Two unequal rooms joined by one door

The hard box 0 < x < 10, 0 < y < 5 has a thin hard wall at x = 6, open for 1 < y < 4. Bound the lowest levels of the continuum −∇².

Bounds, including those on the lowest level's shift, are rounded outwards (lower ones down, upper ones up). Gaps, percentages and the shift come from the printed numbers.

Without the wall, the first levels are π²/20 = 0.4935 and 2π²/25 = 0.7896. With the door shut, the first is 61π²/900 = 0.6689399. At energy E, the mode sin qy with q = mπ/5 has κ = √(q² − E), and with unit value at the wall and zero at both ends, its slope drops there by D = κ(coth 6κ + coth 4κ).

Weinstein's method lowers the levels by relaxing ψ = 0 on the wall to the single condition ∫gψ dy = 0. Take g = 1 on (0, 0.75), 6 on (0.75, 1), 6 on (4, 4.25) and 1 on (4.25, 5), so that G = ∫g sin qy dy = [1 + 5 cos(3q/4) − 6 cos(q) + 6 cos(4q) − 5 cos(17q/4) − cos(5q)]/q. At E = 0.566:

m | κ | D | G | G²/D ≤
1 | 0.41378i | −0.5693 | 1.9128 | −6.426
3 | 1.7283 | 3.4566 | 3.8582 | 4.307
5 | 3.050 | 6.100 | 2.206 | 0.798
7 | 4.3334 | 8.667 | −0.948 | 0.104
9 | 5.605 | 11.21 | −2.166 | 0.419
11 | 6.870 | 13.74 | −0.458 | 0.016
13 | 8.133 | 16.27 | 1.908 | 0.224
15 | 9.395 | 18.79 | 2.236 | 0.267
17 | 10.655 | 21.31 | 0.388 | 0.008
19 | 11.914 | 23.83 | −1.392 | 0.082

The modes that the table skips have G = 0. The later terms add at most 0.198, for a total of at most −0.003. A negative total means that the constraint removes the one level below E, so λ₁ ≥ 0.566. From above, let ψ solve −∇²ψ = Eψ in each room. Across the door it is piecewise linear, with 0 at the ends and 2 at 1.5, 3 at 2.5 and 2 at 3.5. Its transform is F = [−4 sin(q) + 3 sin(3q/2) + 2 sin(5q/2) + 3 sin(7q/2) − 4 sin(4q)]/q². At E = 0.579:

m | κ | D | F | F²D ≤
1 | 0.4292i | −0.7381 | 5.4506 | −21.92
3 | 1.7245 | 3.449 | −2.182 | 16.43
5 | 3.048 | 6.096 | −0.4053 | 1.01
7 | 4.332 | 8.664 | 0.3858 | 1.29
9 | 5.603 | 11.21 | 0.361 | 1.47
11 | 6.869 | 13.74 | −0.242 | 0.81
13 | 8.133 | 16.27 | −0.112 | 0.21
15 | 9.394 | 18.79 | 0.045 | 0.04
17 | 10.654 | 21.31 | 0.068 | 0.10
19 | 11.914 | 23.83 | −0.015 | 0.01

The modes that the table skips have F = 0. The later terms add at most 0.25, for a total of at most −0.3. This has the sign of ∫|∇ψ|² − Eψ², so λ₁ ≤ 0.579. With several functions of each kind the sums become matrices, whose negative eigenvalues count the levels. The first row below starts afresh, with a constant g on each piece of wall and a single hat function in each door, and later rows subdivide these, most finely near the wall's tips.

functions g, ψ | λ₁ | λ₂ | λ₃ | λ₄ | λ₁'s gap/shift | time
2, 1 | 0.551 to 0.598 | 0.817 to 0.858 | 1.307 to 1.339 | 1.807 to 1.854 | 48% | 0.1 s
6, 5 | 0.5663 to 0.5751 | 0.8282 to 0.8354 | 1.316 to 1.322 | 1.820 to 1.828 | 8.9% | 0.2 s
12, 11 | 0.5693 to 0.5717 | 0.8306 to 0.8325 | 1.318 to 1.320 | 1.822 to 1.825 | 2.4% | 0.2 s
26, 23 | 0.57029 to 0.57048 | 0.8313 to 0.8316 | 1.318 to 1.319 | 1.822 to 1.824 | 0.19% | 0.4 s

The shift of λ₁ from the shut room is 0.09845 to 0.09865, and the table divides by the first. That is 56% of what removing the wall would give, with 60% of it open.